Ground state of a quantum tree with three Dirichlet ends

The wires are DO, DO of length 2; AB, CD of length 3; BC, BE, CO of length 6. On each, the Hamiltonian is −d²/dx². At an end marked O, ψ = 0. At the vertices A to E, ψ is continuous and its outgoing slopes add up to zero. Bound the lowest level λ₁.

Bounds are rounded outwards (lower ones down, upper ones up), and the tabulated energies are rounded up. Gaps come from the printed bounds.

The total length is 28, and cutting AB, BC or BE would isolate a part from O, so rearrangement onto an interval with one free end gives λ₁ ≥ π²/3136 ≥ 0.00314.

The torsion function w solves −w″ = 1. Its vertex values, named after the vertices, obey Σ(own − neighbour's)/ℓ = Σℓ/2, summed over a vertex's wires, of lengths ℓ:

2A − 2B = 9
−2A + 4B − C − E = 45
−B + 4C − 2D = 45
−2C + 8D = 21
−B + E = 18

So (A, B, C, D, E) = (2508, 2418, 978, 297, 2778)/20.

wire | ℓ | w, with x from the first end | maximum | ∫w | ∫w²
AB | 3 | 627/5 − x²/2 | 627/5 at A | 3717/10 | 46059.0
BC | 6 | 1209/10 − 9x − x²/2 | 1209/10 at B | 2637/5 | 48961.3
BE | 6 | 1209/10 + 6x − x²/2 | 1389/10 at E | 3987/5 | 106147.3
CD | 3 | 489/10 − 197x/20 − x²/2 | 489/10 at C | 783/8 | 3483.4
CO | 6 | 489/10 − 103x/20 − x²/2 | 489/10 at C | 1647/10 | 5727.4
DO | 2 | 297/20 − 257x/40 − x²/2 | 297/20 at D | 15.5 | 157.2
DO | 2 | 297/20 − 257x/40 − x²/2 | 297/20 at D | 15.5 | 157.2

For a positive function, the least value of −w″/w is a lower bound (Barta), so λ₁ ≥ 1/max w ≥ 0.007199. As a trial state, w gives λ₁ ≤ ∫w/∫w² ≈ 1990/210693, at most 0.009446.

A bound on λ₂ comes from the trace of the Green function. Between vertices it is the inverse R of the conductance matrix, and 10R has the lower triangle

A: 114
B: 84 84
C: 24 24 24
D: 6 6 6 9
E: 84 84 24 6 144

Setting ψ = 0 at all vertices lowers no level, and reduces Σ1/λₙ by T = Σℓ(Rᵤᵤ + Rᵤᵥ + Rᵥᵥ)/3 = (846 + 792 + 1872 + 117 + 144 + 18 + 18)/30 = 1269/10. It leaves the lowest levels π²/36 and π²/36. So 1/λ₁ ≤ T + 36/π², or λ₁ ≥ 0.007660, and 1/λ₂ ≤ T + 72/π² − 1/0.009446, or λ₂ ≥ 0.0352.

With more digits, the energy of w is 1990.108/210692.7 ≈ 0.009446, and its variance is 28/210692.7 − 0.009446² ≈ 4.37×10⁻⁵. Temple's bound is 0.009446 − 4.37×10⁻⁵/(0.0352 − 0.009446), so λ₁ ≥ 0.007749, above Barta's 0.007199. Each further step solves −v″ = w and replaces w by v. The table gives its energy and variance, and Temple's bound both with λ₂ ≥ 0.0352 and with λ₂ ≥ 0.0806, which an exact count of levels proves.

step | upper | variance | lower, with 0.0352 | with 0.0806 | smaller gap/upper | time so far
1 | 0.009446 | 4.37×10⁻⁵ | 0.007749 | 0.008831 | 6.5% | <1 ms
2 | 0.0091281 | 2.6×10⁻⁷ | 0.0091181 | 0.0091244 | 0.041% | 1 ms
3 | 0.009124717 | 2.98×10⁻⁹ | 0.009124602 | 0.009124675 | 0.00046% | 2 ms
4 | 0.009124676754 | 3.7×10⁻¹¹ | 0.00912467533 | 0.00912467623 | 5.7×10⁻⁶% | 4 ms